Raising a lower bound with dressed operators: 8 electrons in 6 orbitals of Fe(NH)₂

Fe(NH)₂, linear at the metal. It lies along z. Bond lengths in Å: Fe–N2 1.65. We keep 8 electrons in 6 delocalized ROHF/def2-SVP orbitals of the triplet, named by their main parts, and freeze the other 34. Filled in the mean field: 1 = dyz(Fe), 2 = px(N4) − πx(Fe–N2), 3 = px(N4) + πx(Fe–N2). Half filled: 4 = py(N4), 5 = dxy(Fe). Empty: 6 = πx*(Fe–N2).

Let a_p and b_p remove an up and a down electron from orbital p, and E_pq = a_p†a_q + b_p†b_q. Then H = Σ h_pq E_pq + ½ Σ (pq|rs) (E_pq E_rs − δ_qr E_ps) is defined by these rounded integrals, with h_pq = h_qp and (pq|rs) = (qp|rs) = (rs|pq). Any others are set to zero. That can drop small repulsion integrals, apart from their mean field, which we add to h. With that and the rounding, this H is only a model of the active space. Energies are in millihartree.
h11 = −4273, h22 = −3237, h33 = −2715, h44 = −2944, h55 = −4187, h66 = −3245, h14 = 263, h23 = 146, h26 = 624, h36 = −670
(11|11) = 871, (11|22) = 443, (11|33) = 388, (11|44) = 356, (11|55) = 829, (11|66) = 587, (22|22) = 464, (22|33) = 341, (22|44) = 463, (22|55) = 434, (22|66) = 386, (33|33) = 377, (33|44) = 299, (33|55) = 388, (33|66) = 419, (44|44) = 618, (44|55) = 326, (44|66) = 297, (55|55) = 927, (55|66) = 599, (66|66) = 561
(12|12) = 10, (13|13) = 6, (14|14) = 49, (15|15) = 34, (16|16) = 19, (23|23) = 118, (24|24) = 19, (25|25) = 9, (26|26) = 103, (34|34) = 9, (35|35) = 7, (36|36) = 139, (45|45) = 3, (46|46) = 4, (56|56) = 20
(11|14) = −135, (11|23) = −93, (11|26) = −189, (11|36) = 152, (22|23) = 63, (22|26) = −22, (22|36) = 100, (33|14) = −25, (33|23) = −46, (33|26) = −11, (33|36) = −20, (44|14) = 55, (44|23) = 127, (44|26) = 29, (44|36) = 104, (55|14) = −131, (55|23) = −107, (55|26) = −204, (55|36) = 158, (66|14) = −77, (66|23) = −103, (66|26) = −97, (66|36) = 27
(12|13) = −6, (12|16) = −12, (12|24) = 3, (12|34) = 5, (12|46) = 5, (13|16) = 10, (13|24) = 4, (13|46) = −2, (14|23) = 53, (14|26) = 54, (14|36) = −16, (15|45) = −8, (16|24) = 4, (16|34) = −2, (16|46) = −4, (23|26) = 58, (23|36) = 45, (24|34) = 12, (24|46) = 6, (25|35) = −7, (25|56) = −13, (26|36) = −69, (34|46) = 5, (35|56) = 10

E₀ is the lowest energy of this finite-basis H for 8 electrons with total spin 1. ⟨H⟩ is linear in the moments γ_pq = ⟨E_pq⟩ and Γ(pq|rs) = ⟨E_pq E_rs⟩ − δ_qr γ_ps, the spin-free one- and two-electron reduced density matrices (RDMs). As H is real, we can take the state to be real, with γ_pq = γ_qp and Γ(pq|rs) = Γ(rs|pq) = Γ(qp|sr). Minimizing ⟨H⟩ over all values of the moments that meet a chosen set of necessary conditions is a semidefinite program, and gives a lower bound (the variational 2-RDM method, or bootstrap).

Our operators are the excitations E_pq, the triplet excitations M_pq = √6 b_p†a_q, the singlet pairs S_pq = b_q a_p + b_p a_q, the triplet pairs T_pq = √6 a_q a_p, the hole pairs S† and T†, and c_p = √2 a_p and c†. The square roots only clear fractions. Averaging a state over all directions of its spin leaves γ and Γ unchanged, so we always do so, for trial states too. Then γ and Γ determine the averages of our operators' products, through ⟨a_p†a_q⟩ = γ_pq/2, ⟨a_p†b_r†b_s a_q⟩ = [2Γ(pq|rs) + Γ(ps|rq)]/6 and ⟨a_p†a_r†a_s a_q⟩ = [Γ(pq|rs) − Γ(ps|rq)]/6, and the same with a and b exchanged.

The N-representability conditions that we impose are:
- Sum rules, two for the number of electrons and one for the total spin: Σ γ_pp = 8, Σ_r Γ(pq|rr) = 7γ_pq and Σ Γ(pq|qp) = −20.
- The square O†O has ⟨O†O⟩ ≥ 0 for every real combination O of the operators in a chosen basis, so that their moment matrix ⟨A†B⟩ is positive semidefinite. It has a block for each type of operator, and the constant 1 counts as type E. Complete blocks give the P (S, T), Q (S†, T†) and G (E, M) conditions.

For a cubic operator O, the three-body terms cancel in the anticommutator {O†, O} = O†O + OO†, which we take as its square. So ⟨{O†, O}⟩ ≥ 0 is one more condition on the same moments (Erdahl). Cubic operators in the basis get blocks of their own, with entries ⟨{A†, B}⟩. The blocks Ec and Ma hold the products E_pq c_r (spin 1/2) and M_pq a_r (spin 3/2), and if complete they give the T2 condition. Sc and Ta hold S_pq c_r (spin 1/2) and T_pq a_r (spin 3/2), and give T1. Not all are independent, as S_pq c_r + S_qr c_p + S_rp c_q = 0.

This H is small enough to diagonalize, so we do that first. To make a trial state, we take the main kets of the exact lowest state, and optimize and round their amplitudes. This trial state, which we don't normalize, gives an upper bound. In its kets, pq creates the singlet pair a_p†b_q† + a_q†b_p†, pp creates a_p†b_p†, and a lone p creates a_p†.
ψ = 200|11 22 33 4 5⟩ − 58|11 22 66 4 5⟩ + 31|26 33 44 1 5⟩ − 28|22 33 44 1 5⟩ − 26|11 23 66 4 5⟩ − 25|11 22 35 4 6⟩ − 21|11 33 66 4 5⟩ + 20|22 44 66 1 5⟩ + 17|11 25 33 4 6⟩ − 10|23 44 66 1 5⟩ + 9|11 22 46 3 5⟩ − 8|33 44 66 1 5⟩ + 5|22 36 44 1 5⟩ − 4|16 22 44 3 5⟩ − 3|22 33 66 4 5⟩ − 3|25 44 66 1 3⟩
Its energy is U ≈ −15803.845, and its correlation energy, counted from its first ket, is 89. The orbitals hold 1.93, 1.90, 1.79, 1.07, 1.00 and 0.31 electrons. By the gap we mean U minus the lower bound, and by a gain or loss a rise or fall of the lower bound. We also use E₀ to judge our progress and decide when to stop.

We start with every linear and quadratic operator in the basis. The bound is then −15817.93.

The solver's cost grows with the size of the moment matrix, so here we add dressed operators: fixed combinations of up to 4 terms, each of which takes only one row. To find candidates, we take the matrix that each cubic block would have if it were complete, as 1 − θ times its value at the minimizer plus θ times its value in ψ. We search it for small submatrices with a negative eigenvalue, and round the lowest eigenvectors of the most promising. There are three ways to use each: imposing only its own square, adding it to the basis as one operator, so that it can mix with the others in its block, and adding each of its terms separately. Each way includes the one before. At each step we try each candidate as one operator, and keep the one that gains most. Afterwards we compare the three ways for the winner and a random sample of the others. Choices are made before rounding, and ties or very near ties are broken arbitrarily. Gains, losses and computed bounds follow from the rounded gaps, so a very small gain or loss shows as zero. Moments, matrix entries, weights and other diagnostics are each rounded from unrounded values, so they can disagree in the last digits, or show as zero when small. Numbers are computed in floating point unless they are called proved. Proved bounds are rounded outwards, and the windows between them come from the printed numbers, as do percentages. By the minimizer we mean the optimal moments, taken near their analytic centre if they aren't unique.

The dual solution is a certificate: it writes ⟨H⟩ as the bound plus nonnegative terms, such as weighted squares. A term's slack is its value in ψ, so the slacks add up to the gap and show where the bound, or ψ, falls short. In a tight certificate, an operator's square can therefore have a large weight only if the operator nearly annihilates ψ. A certificate's split into squares isn't unique, so squares that we quote in different places can come from different splits.

Step 1. The gap is 14.08. We try 12 candidates, and show 4.
Slack in each block or other part of the certificate, leaving out any that rounds to zero: E 6.7, M 2.8, S 0.5, S† 2.8, T† 1.3.
The minimizer has Γ(46|64) = −0.26 (−0.20 in ψ; coefficient 4 in ⟨H⟩, counting every term with this moment) and Γ(24|43) = 0.01 (−0.04 in ψ; coefficient 24 in ⟨H⟩). For A = E43c6, B = E46c3, C = E42c6 and D = E46c2,
⟨{A†, A}⟩ = 2γ44 + Γ(33|66) + 2Γ(34|43) − Γ(44|66) = −0.01
⟨{A†, B}⟩ = −γ44 − Γ(34|43) + Γ(36|63) − Γ(46|64) = 0.06, ⟨{B†, B}⟩ = 2γ44 − Γ(33|44) + Γ(33|66) + 2Γ(46|64) = −0.02
⟨{A†, C}⟩ = Γ(23|66) + 2Γ(24|43) = 0.16, ⟨{B†, C}⟩ = −Γ(24|43) + Γ(26|63) = −0.06, ⟨{C†, C}⟩ = 2γ44 + Γ(22|66) + 2Γ(24|42) − Γ(44|66) = 0.16
⟨{A†, D}⟩ = −Γ(24|43) + Γ(26|63) = −0.06, ⟨{B†, D}⟩ = −Γ(23|44) + Γ(23|66) = 0.10, ⟨{C†, D}⟩ = −γ44 − Γ(24|42) + Γ(26|62) − Γ(46|64) = 0.07, ⟨{D†, D}⟩ = 2γ44 − Γ(22|44) + Γ(22|66) + 2Γ(46|64) = 0.10
So O = A − 0.9B − 0.7C + 0.6D has ⟨{O†, O}⟩ = −0.56, against 0.19 in ψ.
θ | O | ⟨{O†, O}⟩ | in ψ | gain from its square | as one operator | as separate terms
0 | E43c6 − 0.9 E46c3 − 0.7 E42c6 + 0.6 E46c2 | −0.56 | 0.19 | 0.29 | 0.29 | 0.30
0.7 | E43c6 − 0.6 E42c6 − 0.5 E46c3 + 0.3 E46c6 | −0.29 | 0.037 | 0.23 | 0.23 | 0.31
0.7 | S66c2 − S66c3 − 0.4 S33c6 + 0.16 S33c2 | −0.17 | 0.057 | 0.65 | 0.65 | 0.91
0 | S66c2 − 0.6 S66c3 + 0.3 S33c2 | −0.11 | 0.14 | 0.45 | 0.45 | 0.51
We keep S66c2 − S66c3 − 0.4 S33c6 + 0.16 S33c2. To see why S66c2 and S33c2 go together, note that S66c2|11 22 66 4 5⟩ = S33c2|11 22 33 4 5⟩. These kets have amplitudes −58 and 200 in ψ, so they cancel in S66c2 + 0.29 S33c2. Its square averages to 0.16 in ψ, against 0.72 for S66c2 alone.

Step 2. The gap is 13.43. We try 10 candidates, and show 5.
The minimizer has Γ(56|65) = −0.23 (−0.14 in ψ; coefficient 20 in ⟨H⟩) and Γ(25|56) = 0.31 (0.18 in ψ; coefficient −26 in ⟨H⟩). For A = E56c3, B = E52c3 and C = E53c3,
⟨{A†, A}⟩ = 2γ55 − Γ(33|55) + Γ(33|66) + 2Γ(56|65) = −0.02
⟨{A†, B}⟩ = 2Γ(25|56) + Γ(26|33) = 0.36, ⟨{B†, B}⟩ = 2γ55 + Γ(22|33) + 2Γ(25|52) − Γ(33|55) = 1.84
⟨{A†, C}⟩ = Γ(33|36) + Γ(35|56) = −0.18, ⟨{B†, C}⟩ = Γ(23|33) + Γ(25|53) = −0.06, ⟨{C†, C}⟩ = γ55 + Γ(33|33) − Γ(33|55) = 0.93
So O = A − 0.2B + 0.2C has ⟨{O†, O}⟩ = −0.12, against 0.12 in ψ.
θ | O | ⟨{O†, O}⟩ | in ψ | gain from its square | as one operator | as separate terms
0.7 | E43c6 − 0.6 E42c6 − 0.5 E46c3 + 0.3 E46c6 | −0.36 | 0.037 | 0.24 | 0.24 | 0.31
0 | E43c6 − 0.7 E42c6 − 0.7 E46c3 + 0.6 E46c2 | −0.55 | 0.18 | 0.26 | 0.26 | 0.27
0 | E56c3 − 0.2 E52c3 + 0.2 E53c3 | −0.12 | 0.12 | 0.51 | 0.51 | 0.53
0 | E43c6 − 0.6 E42c6 + 0.4 E46c2 | −0.26 | 0.13 | 0.18 | 0.18 | 0.18
0 | S34c6 − S46c3 − 0.5 S24c6 − 0.2 S12c3 | −0.27 | 0.49 | 0.08 | 0.08 | 0.09
We keep E56c3 − 0.2 E52c3 + 0.2 E53c3.

Step 3. The gap is 12.92. We try 9 candidates, and show 4.
The minimizer has Γ(24|43) = 0.01 (−0.04 in ψ; coefficient 24 in ⟨H⟩) and Γ(46|64) = −0.26 (−0.20 in ψ; coefficient 4 in ⟨H⟩). For A = E43c6, B = E46c3, C = E42c6 and D = E46c2,
⟨{A†, A}⟩ = 2γ44 + Γ(33|66) + 2Γ(34|43) − Γ(44|66) = −0.03
⟨{A†, B}⟩ = −γ44 − Γ(34|43) + Γ(36|63) − Γ(46|64) = 0.07, ⟨{B†, B}⟩ = 2γ44 − Γ(33|44) + Γ(33|66) + 2Γ(46|64) = −0.02
⟨{A†, C}⟩ = Γ(23|66) + 2Γ(24|43) = 0.18, ⟨{B†, C}⟩ = −Γ(24|43) + Γ(26|63) = −0.07, ⟨{C†, C}⟩ = 2γ44 + Γ(22|66) + 2Γ(24|42) − Γ(44|66) = 0.15
⟨{A†, D}⟩ = −Γ(24|43) + Γ(26|63) = −0.07, ⟨{B†, D}⟩ = −Γ(23|44) + Γ(23|66) = 0.11, ⟨{C†, D}⟩ = −γ44 − Γ(24|42) + Γ(26|62) − Γ(46|64) = 0.07, ⟨{D†, D}⟩ = 2γ44 − Γ(22|44) + Γ(22|66) + 2Γ(46|64) = 0.09
So O = A − 0.8B − 0.7C + 0.6D has ⟨{O†, O}⟩ = −0.63, against 0.18 in ψ.
θ | O | ⟨{O†, O}⟩ | in ψ | gain from its square | as one operator | as separate terms
0.7 | E43c6 − 0.6 E42c6 − 0.5 E46c3 + 0.3 E46c6 | −0.36 | 0.037 | 0.44 | 0.44 | 0.65
0 | E43c6 − 0.6 E42c6 | −0.19 | 0.089 | 0.24 | 0.24 | 0.24
0 | E43c6 − 0.8 E46c3 − 0.7 E42c6 + 0.6 E46c2 | −0.63 | 0.18 | 0.58 | 0.58 | 0.62
0 | M62a6 − 0.6 M63a6 + 0.4 M22a3 + 0.3 M55a6 | −0.18 | 0.14 | 0.80 | 0.80 | 1.16
We keep M62a6 − 0.6 M63a6 + 0.4 M22a3 + 0.3 M55a6.

Step 4. The gap is 12.12. We try 9 candidates, and show 5.
The minimizer has Γ(26|62) = −0.13 (−0.18 in ψ; coefficient 103 in ⟨H⟩). For A = M62a6, B = M63a6, C = M22a3 and D = M55a6,
⟨{A†, A}⟩ = 3γ66 − Γ(22|66) − 2Γ(26|62) − 3Γ(66|66) = 0.036
⟨{A†, B}⟩ = −Γ(23|66) − 2Γ(26|63) = −0.033, ⟨{B†, B}⟩ = 3γ66 − Γ(33|66) − 2Γ(36|63) − 3Γ(66|66) = 0.243
⟨{A†, C}⟩ = −Γ(23|66) − 2Γ(26|63) = −0.033, ⟨{B†, C}⟩ = Γ(22|66) + 2Γ(26|62) = 0.190, ⟨{C†, C}⟩ = 3γ22 − 3Γ(22|22) − Γ(22|33) − 2Γ(23|32) = 0.202
⟨{A†, D}⟩ = −2Γ(25|56) − Γ(26|55) = −0.27, ⟨{B†, D}⟩ = −2Γ(35|56) − Γ(36|55) = 0.47, ⟨{C†, D}⟩ = 0, ⟨{D†, D}⟩ = 3γ55 − 3Γ(55|55) − Γ(55|66) − 2Γ(56|65) = 2.80
So O = A − B + 0.9C + 0.3D has ⟨{O†, O}⟩ = −0.085, against 0.13 in ψ.
θ | O | ⟨{O†, O}⟩ | in ψ | gain from its square | as one operator | as separate terms
0 | E46c3 − 0.9 E43c6 + 0.7 E42c6 − 0.7 E46c2 | −0.43 | 0.19 | 0.17 | 0.17 | 0.17
0 | E46c3 − 0.5 E46c2 | −0.086 | 0.023 | 0.07 | 0.07 | 0.07
0 | M62a6 − M63a6 + 0.9 M22a3 + 0.3 M55a6 | −0.085 | 0.13 | 0.15 | 0.20 | 0.36
0 | S46c3 − 0.4 S34c6 + 0.2 S12c3 + 0.1 S66c4 | −0.069 | 0.23 | 0.04 | 0.04 | 0.04
0 | S46c3 + 0.2 S12c3 + 0.06 S66c4 | −0.032 | 0.17 | 0.02 | 0.02 | 0.02
We keep M62a6 − M63a6 + 0.9 M22a3 + 0.3 M55a6.

Step 5. The gap is 11.92. We try 10 candidates, and show 4.
Terms with most slack, taking at most one from each block: the square of E44 + 0.64 E22 + 0.51 E33 − 3.34 + … with weight 345 has 2.6; the square of E56c3 − 0.2 E52c3 + 0.2 E53c3 with weight 8.9 has 1.0.
The minimizer has Γ(26|62) = −0.13 (−0.18 in ψ; coefficient 103 in ⟨H⟩) and Γ(12|21) = −1.72 (−1.85 in ψ; coefficient 10 in ⟨H⟩). For A = M62a6, B = M11a2, C = M41a2 and D = M55a6,
⟨{A†, A}⟩ = 3γ66 − Γ(22|66) − 2Γ(26|62) − 3Γ(66|66) = 0.040
⟨{A†, B}⟩ = Γ(11|66) + 2Γ(16|61) = −0.061, ⟨{B†, B}⟩ = 3γ11 − 3Γ(11|11) − Γ(11|22) − 2Γ(12|21) = 0.28
⟨{A†, C}⟩ = Γ(14|66) + 2Γ(16|64) = 0.04, ⟨{B†, C}⟩ = 3γ14 − 3Γ(11|14) − Γ(12|24) − 2Γ(14|22) = −0.69, ⟨{C†, C}⟩ = 3γ44 + Γ(11|22) − 2Γ(11|44) − Γ(12|21) − Γ(14|41) − 2Γ(22|44) − Γ(24|42) = 2.63
⟨{A†, D}⟩ = −2Γ(25|56) − Γ(26|55) = −0.37, ⟨{B†, D}⟩ = 0, ⟨{C†, D}⟩ = 0, ⟨{D†, D}⟩ = 3γ55 − 3Γ(55|55) − Γ(55|66) − 2Γ(56|65) = 2.77
So O = A + 0.4B + 0.1C + 0.1D has ⟨{O†, O}⟩ = −0.031, against 0.13 in ψ.
θ | O | ⟨{O†, O}⟩ | in ψ | gain from its square | as one operator | as separate terms
0.7 | E43c6 − 0.6 E42c6 + 0.2 E46c6 | −0.12 | 0.026 | 0.08 | 0.08 | 0.08
0 | E43c6 − 0.8 E46c3 − 0.7 E42c6 | −0.19 | 0.18 | 0.06 | 0.06 | 0.07
0 | M62a6 + 0.4 M11a2 + 0.1 M41a2 + 0.1 M55a6 | −0.031 | 0.13 | 0.04 | 0.33 | 0.36
0 | M62a6 + 0.2 M11a2 + 0.1 M55a6 | −0.019 | 0.11 | 0.03 | 0.29 | 0.33
We keep M62a6 + 0.4 M11a2 + 0.1 M41a2 + 0.1 M55a6.

Step 6. The gap is 11.59. We try 9 candidates, and show 4.
The minimizer has Γ(46|64) = −0.25 (−0.20 in ψ; coefficient 4 in ⟨H⟩) and Γ(23|44) = 0.03 (0.07 in ψ; coefficient 254 in ⟨H⟩). For A = E46c3, B = E46c2 and C = E43c2,
⟨{A†, A}⟩ = 2γ44 − Γ(33|44) + Γ(33|66) + 2Γ(46|64) = 0.00
⟨{A†, B}⟩ = −Γ(23|44) + Γ(23|66) = 0.101, ⟨{B†, B}⟩ = 2γ44 − Γ(22|44) + Γ(22|66) + 2Γ(46|64) = 0.14
⟨{A†, C}⟩ = Γ(23|36) − Γ(24|46) = 0.03, ⟨{B†, C}⟩ = Γ(22|36) + 2Γ(34|46) = −0.30, ⟨{C†, C}⟩ = 2γ44 + Γ(22|33) − Γ(22|44) + 2Γ(34|43) = 1.59
So O = A − 0.7B − 0.1C has ⟨{O†, O}⟩ = −0.10, against 0.028 in ψ.
θ | O | ⟨{O†, O}⟩ | in ψ | gain from its square | as one operator | as separate terms
0 | E46c3 − 0.5 E46c2 | −0.068 | 0.023 | 0.04 | 0.04 | 0.04
0.7 | E46c3 − 0.5 E46c2 − 0.1 E43c2 + 0.1 E43c3 | −0.10 | 0.015 | 0.10 | 0.10 | 0.11
0 | E46c3 − 0.7 E46c2 − 0.1 E43c2 | −0.10 | 0.028 | 0.08 | 0.08 | 0.09
0 | S46c3 + 0.14 S12c3 + 0.1 S66c4 | −0.019 | 0.14 | 0.01 | 0.01 | 0.01
We keep E46c3 − 0.5 E46c2 − 0.1 E43c2 + 0.1 E43c3.

Step 7. The gap is 11.49. We try 9 candidates, and show 5.
The minimizer has γ66 = 0.324 (0.308 in ψ) and Γ(56|56) = −0.04 (0.00 in ψ; coefficient 20 in ⟨H⟩). For A = S66c3, B = S33c6, C = S66c2 and D = S55c3,
⟨{A†, A}⟩ = 8 − 4γ33 − 8γ66 + 4Γ(33|66) + 4Γ(66|66) = 0.217
⟨{A†, B}⟩ = 4γ36 − 4Γ(33|36) − 4Γ(36|66) = −0.046, ⟨{B†, B}⟩ = 8 − 8γ33 − 4γ66 + 4Γ(33|33) + 4Γ(33|66) = 0.368
⟨{A†, C}⟩ = −4γ23 + 4Γ(23|66) = 0.274, ⟨{B†, C}⟩ = −4Γ(23|63) = 0.257, ⟨{C†, C}⟩ = 8 − 4γ22 − 8γ66 + 4Γ(22|66) + 4Γ(66|66) = 0.728
⟨{A†, D}⟩ = 4Γ(56|56) = −0.166, ⟨{B†, D}⟩ = −4Γ(35|65) = −0.003, ⟨{C†, D}⟩ = 0, ⟨{D†, D}⟩ = 8 − 4γ33 − 8γ55 + 4Γ(33|55) + 4Γ(55|55) = 0.451
So O = A + 0.5B − 0.5C + 0.4D has ⟨{O†, O}⟩ = −0.019, against 0.046 in ψ.
θ | O | ⟨{O†, O}⟩ | in ψ | gain from its square | as one operator | as separate terms
0 | E43c6 − 0.6 E42c6 + 0.3 E46c6 | −0.13 | 0.022 | 0.12 | 0.20 | 0.22
0.7 | E43c6 − 0.5 E42c6 + 0.2 E46c6 − 0.1 E43c3 | −0.13 | 0.012 | 0.13 | 0.19 | 0.23
0 | E34c3 + 0.5 E33c4 − 0.4 E24c3 + 0.2 E64c3 | −0.081 | 0.071 | 0.07 | 0.08 | 0.08
0 | M12a6 + 0.4 M42a6 + 0.06 M61a2 | −0.0069 | 0.068 | 0.01 | 0.01 | 0.01
0 | S66c3 + 0.5 S33c6 − 0.5 S66c2 + 0.4 S55c3 | −0.019 | 0.046 | 0.01 | 0.18 | 0.33
We keep E43c6 − 0.6 E42c6 + 0.3 E46c6.

Step 8. The gap is 11.29. We try 8 candidates, and show 5.
The minimizer has γ11 = 1.87 (1.93 in ψ) and γ14 = 0.19 (0.13 in ψ; coefficient 526 in ⟨H⟩). For A = E13c6, B = E46c3, C = E46c2 and D = E43c2,
⟨{A†, A}⟩ = 2γ11 − Γ(11|66) + 2Γ(13|31) + Γ(33|66) = 0.069
⟨{A†, B}⟩ = −γ14 − Γ(13|34) − Γ(16|64) = −0.028, ⟨{B†, B}⟩ = 2γ44 − Γ(33|44) + Γ(33|66) + 2Γ(46|64) = 0.09
⟨{A†, C}⟩ = −Γ(13|24) = −0.031, ⟨{B†, C}⟩ = −Γ(23|44) + Γ(23|66) = 0.100, ⟨{C†, C}⟩ = 2γ44 − Γ(22|44) + Γ(22|66) + 2Γ(46|64) = 0.24
⟨{A†, D}⟩ = −Γ(14|26) = 0.345, ⟨{B†, D}⟩ = Γ(23|36) − Γ(24|46) = 0.03, ⟨{C†, D}⟩ = Γ(22|36) + 2Γ(34|46) = −0.34, ⟨{D†, D}⟩ = 2γ44 + Γ(22|33) − Γ(22|44) + 2Γ(34|43) = 1.65
So O = A + 0.6B − 0.5C − 0.3D has ⟨{O†, O}⟩ = −0.073, against 0.054 in ψ.
θ | O | ⟨{O†, O}⟩ | in ψ | gain from its square | as one operator | as separate terms
0 | E56c3 − 0.7 E53c6 − 0.3 E56c6 + 0.2 E53c3 | −0.10 | 0.21 | 0.16 | 0.43 | 0.47
0 | E13c6 + 0.6 E46c3 − 0.5 E46c2 − 0.3 E43c2 | −0.073 | 0.054 | 0.03 | 0.07 | 0.10
0 | M12a6 + 0.4 M42a6 + 0.06 M61a2 | −0.020 | 0.068 | 0.02 | 0.02 | 0.02
0 | S56c3 − 0.6 S56c2 − 0.1 S35c2 + 0.1 S66c5 | −0.033 | 0.089 | 0.01 | 0.01 | 0.02
0 | S56c3 − 0.5 S56c2 + 0.1 S66c5 | −0.022 | 0.082 | 0.01 | 0.01 | 0.02
We keep E56c3 − 0.7 E53c6 − 0.3 E56c6 + 0.2 E53c3.

Step 9. The gap is 10.86. We try 6 candidates, and show 4.
θ | O | ⟨{O†, O}⟩ | in ψ | gain from its square | as one operator | as separate terms
0.7 | E13c6 + 0.8 E46c3 − 0.5 E46c2 − 0.24 E43c2 | −0.14 | 0.043 | 0.10 | 0.13 | 0.19
0 | E13c6 + 0.4 E46c3 − 0.2 E43c2 | −0.062 | 0.050 | 0.05 | 0.13 | 0.19
0 | E13c6 − 0.2 E43c2 | −0.029 | 0.039 | 0.03 | 0.16 | 0.17
0 | S66c3 + 0.6 S55c3 − 0.5 S66c2 + 0.4 S33c6 | −0.059 | 0.040 | 0.03 | 0.18 | 0.26
We keep S66c3 + 0.6 S55c3 − 0.5 S66c2 + 0.4 S33c6.

Step 10. The gap is 10.68. We try 7 candidates, and show 5.
θ | O | ⟨{O†, O}⟩ | in ψ | gain from its square | as one operator | as separate terms
0 | E13c6 + 0.4 E46c3 − 0.2 E43c2 | −0.055 | 0.050 | 0.03 | 0.11 | 0.17
0.7 | E13c6 + 0.9 E46c3 − 0.5 E46c2 − 0.24 E43c2 | −0.13 | 0.045 | 0.07 | 0.10 | 0.17
0 | M12a6 + 0.5 M42a6 − 0.2 M21a6 + 0.1 M61a2 | −0.023 | 0.10 | 0.01 | 0.01 | 0.01
0 | M12a6 + 0.5 M42a6 + 0.07 M61a2 | −0.017 | 0.090 | 0.01 | 0.01 | 0.01
0 | S66c2 − 0.7 S36c2 + 0.3 S33c2 + 0.13 S22c3 | −0.031 | 0.045 | 0.04 | 0.18 | 0.31
We keep S66c2 − 0.7 S36c2 + 0.3 S33c2 + 0.13 S22c3.

Step 11. The gap is 10.50. We try 6 candidates, and show 4.
Slack by part: E 4.4, M 0.6, S 0.2, S† 2.7, T† 0.5, Ec 1.0, Ma 0.8, Sc 0.3.
θ | O | ⟨{O†, O}⟩ | in ψ | gain from its square | as one operator | as separate terms
0 | E13c6 − 0.2 E43c2 | −0.036 | 0.039 | 0.05 | 0.22 | 0.24
0 | E13c6 − 0.6 E16c3 − 0.6 E43c6 − 0.3 E43c2 | −0.18 | 0.11 | 0.08 | 0.18 | 0.24
0.7 | E13c6 + 0.8 E46c3 − 0.5 E46c2 − 0.2 E43c2 | −0.15 | 0.041 | 0.13 | 0.16 | 0.25
0 | E13c6 + 0.5 E46c3 − 0.2 E43c2 | −0.087 | 0.056 | 0.09 | 0.18 | 0.25
We keep E13c6 − 0.2 E43c2. Note that E13c6|26 33 44 1 5⟩ = E43c2|11 22 33 4 5⟩. These kets have amplitudes 31 and 200 in ψ, so they cancel in E13c6 − 0.15 E43c2. Its square averages to 0.035 in ψ, against 0.073 for E13c6 alone.

Step 12. The gap is 10.28. We try 6 candidates, and show 5.
θ | O | ⟨{O†, O}⟩ | in ψ | gain from its square | as one operator | as separate terms
0 | E45c2 − 0.4 E45c3 − 0.2 E15c6 − 0.2 E46c5 | −0.082 | 0.026 | 0.15 | 0.15 | 0.16
0 | E45c2 − 0.2 E15c6 − 0.2 E46c5 | −0.056 | 0.034 | 0.08 | 0.08 | 0.09
0 | E45c2 − 0.3 E45c3 − 0.2 E15c6 | −0.043 | 0.032 | 0.06 | 0.06 | 0.06
0 | M12a6 + 0.4 M42a6 + 0.06 M61a2 | −0.011 | 0.068 | 0.02 | 0.02 | 0.02
0 | M12a6 + 0.4 M42a6 + 0.07 M61a2 + 0.03 M62a4 | −0.013 | 0.074 | 0.02 | 0.02 | 0.02
We keep E45c2 − 0.4 E45c3 − 0.2 E15c6 − 0.2 E46c5. Note that (E45c2)†|26 33 44 1 5⟩ = (E15c6)†|11 22 33 4 5⟩. These kets have amplitudes 31 and 200 in ψ, so they cancel in the adjoint of E45c2 − 0.15 E15c6. Its square averages to 0.026 in ψ, against 0.065 for E45c2 alone.

Step 13. The gap is 10.13. We try 6 candidates, and show 5.
θ | O | ⟨{O†, O}⟩ | in ψ | gain from its square | as one operator | as separate terms
0 | E35c3 + 0.5 E33c5 + 0.2 E65c3 | −0.031 | 0.079 | 0.01 | 0.04 | 0.05
0 | E43c6 − 0.7 E42c6 + 0.3 E46c6 + 0.1 E43c2 | −0.011 | 0.028 | 0.01 | 0.04 | 0.05
0 | M12a6 + 0.4 M42a6 + 0.06 M61a2 | −0.0050 | 0.068 | 0.00 | 0.00 | 0.00
0 | M12a6 + 0.4 M42a6 + 0.07 M61a2 + 0.03 M62a4 | −0.0071 | 0.074 | 0.00 | 0.00 | 0.00
0 | S36c2 − 0.8 S23c6 + 0.4 S22c6 − 0.03 S33c2 | −0.014 | 0.12 | 0.00 | 0.30 | 0.56
We keep S36c2 − 0.8 S23c6 + 0.4 S22c6 − 0.03 S33c2.

Step 14. The gap is 9.83. We try 6 candidates, and show 4.
θ | O | ⟨{O†, O}⟩ | in ψ | gain from its square | as one operator | as separate terms
0 | E35c3 + 0.5 E33c5 + 0.2 E65c3 | −0.079 | 0.079 | 0.08 | 0.14 | 0.16
0 | E35c3 + 0.5 E33c5 + 0.1 E36c5 | −0.044 | 0.14 | 0.01 | 0.01 | 0.02
0 | M32a3 − 0.6 M33a6 − 0.4 M13a4 + 0.3 M32a6 | −0.024 | 0.20 | 0.00 | 0.02 | 0.05
0 | S56c3 − 0.8 S35c6 − 0.5 S56c2 + 0.2 S66c5 | −0.071 | 0.25 | 0.05 | 0.05 | 0.06
We keep E35c3 + 0.5 E33c5 + 0.2 E65c3. Note that E35c3|11 22 33 4 5⟩ = −0.5 E33c5|11 22 33 4 5⟩. So this ket of ψ is annihilated by E35c3 + 0.5 E33c5. Its square averages to 0.16 in ψ, against 1.9 for E35c3 alone.

Step 15. The gap is 9.69. We try 6 candidates, and show 5.
θ | O | ⟨{O†, O}⟩ | in ψ | gain from its square | as one operator | as separate terms
0 | E56c3 − 0.5 E56c2 − 0.3 E56c6 | −0.034 | 0.081 | 0.10 | 0.22 | 0.23
0 | E56c2 − 0.9 E56c3 + 0.3 E56c6 + 0.2 E53c2 | −0.085 | 0.15 | 0.07 | 0.33 | 0.33
0 | M12a6 + 0.4 M42a6 + 0.06 M61a2 | −0.010 | 0.068 | 0.00 | 0.00 | 0.00
0 | M22a6 − M32a6 + 0.4 M62a3 + 0.2 M52a5 | −0.030 | 0.075 | 0.04 | 0.05 | 0.08
0 | S56c3 − 0.4 S56c2 + 0.2 S25c6 + 0.2 S66c5 | −0.058 | 0.094 | 0.16 | 0.16 | 0.18
We keep E56c2 − 0.9 E56c3 + 0.3 E56c6 + 0.2 E53c2. Note that E56c2|11 22 35 4 6⟩ = E53c2|11 22 33 4 5⟩ and E56c2|11 22 46 3 5⟩ = −E53c2|11 22 33 4 5⟩. In ψ, |11 22 35 4 6⟩, |11 22 46 3 5⟩ and |11 22 33 4 5⟩ have amplitudes −25, 9 and 200, so they cancel in E56c2 + 0.17 E53c2. Its square averages to 0.19 in ψ, against 0.28 for E56c2 alone.

Step 16. The gap is 9.36. We try 5 candidates.
θ | O | ⟨{O†, O}⟩ | in ψ | gain from its square | as one operator | as separate terms
0 | M12a6 + 0.3 M42a6 + 0.06 M61a2 + 0.03 M62a4 | −0.0032 | 0.057 | 0.00 | 0.00 | 0.00
0 | M22a6 − 0.9 M32a6 + 0.4 M62a3 + 0.2 M52a5 | −0.029 | 0.073 | 0.04 | 0.06 | 0.08
0 | S66c2 + 0.3 S33c2 − 0.26 S33c6 + 0.11 S22c3 | −0.012 | 0.060 | 0.00 | 0.23 | 0.24
0 | S56c3 − 0.5 S56c2 + 0.2 S25c6 + 0.16 S66c5 | −0.016 | 0.092 | 0.01 | 0.01 | 0.01
0 | S56c3 − 0.5 S56c2 + 0.13 S66c5 | −0.0058 | 0.079 | 0.00 | 0.00 | 0.00
We keep S66c2 + 0.3 S33c2 − 0.26 S33c6 + 0.11 S22c3.

With 16 dressed operators, the bound is −15812.98 and the gap is 9.13. We stop here, because our limited search finds no candidate that gains much, though a wider one might. The operators' squares alone would leave a gap of 11.23, and their separate terms (37 operators) would leave 8.93.
For comparison, a greedy search with up to 16 plain operators, which also adds many operators at once and prunes them, picks these, with the gap after each: S33c2, S33c6, S55c2, S66c2 and S66c3 → 12.87; S11c2, S22c3 and S36c2 → 12.18; S22c6 and S23c6 → 11.74; E53c3, E53c6 and E56c3 → 11.07; E56c6 → 10.88; E52c3 → 10.71. It takes one more step, to a gap of 10.64 with 16 operators added in all, but we undo it because it gains less per operator than this search's threshold for a last step, about 1.5% of the gap. For the dressed operators the threshold was 0.5%, so the comparison isn't on equal terms.

Completing every cubic block would leave a gap of 2.698.

The sum-of-squares certificate for the conditions that we chose, rounded to rational numbers and verified in exact arithmetic, proves E₀ ≥ −15812.98. These are some of its main squares:
weight | operator | slack
357 | E44 + 0.68 E22 + 0.54 E33 − 3.53 + … | 2.3
77 | S36† − 0.71 S33† + 0.51 S23† − 0.29 S26† + … | 0.1
47 | E26 − 0.69 E36 + 0.36 E33 − 0.69 + … | 0.8
22 | S22† + 0.67 S33† + 0.32 S66† + 0.04 S44† + … | 0.1
14 | M26 − 0.37 M23 − 0.21 M32 − 0.2 M36 + … | 0.6
14 | S66c2 − 0.91 S36c2 + 0.49 S23c6 + 0.28 S33c2 + … | 0.4
Since M26 puts an electron into the nearly full px(N4) − πx(Fe–N2), it nearly annihilates ψ, and its square averages to only 0.17 there.

With the trial state, we have proved −15812.98 ≤ E₀ ≤ −15803.84, a window of 9.14, or 10% of ψ's correlation energy. Our earlier diagonalization gave E₀ ≈ −15804.11, so the lower bound is off by 8.87 and the upper by 0.27.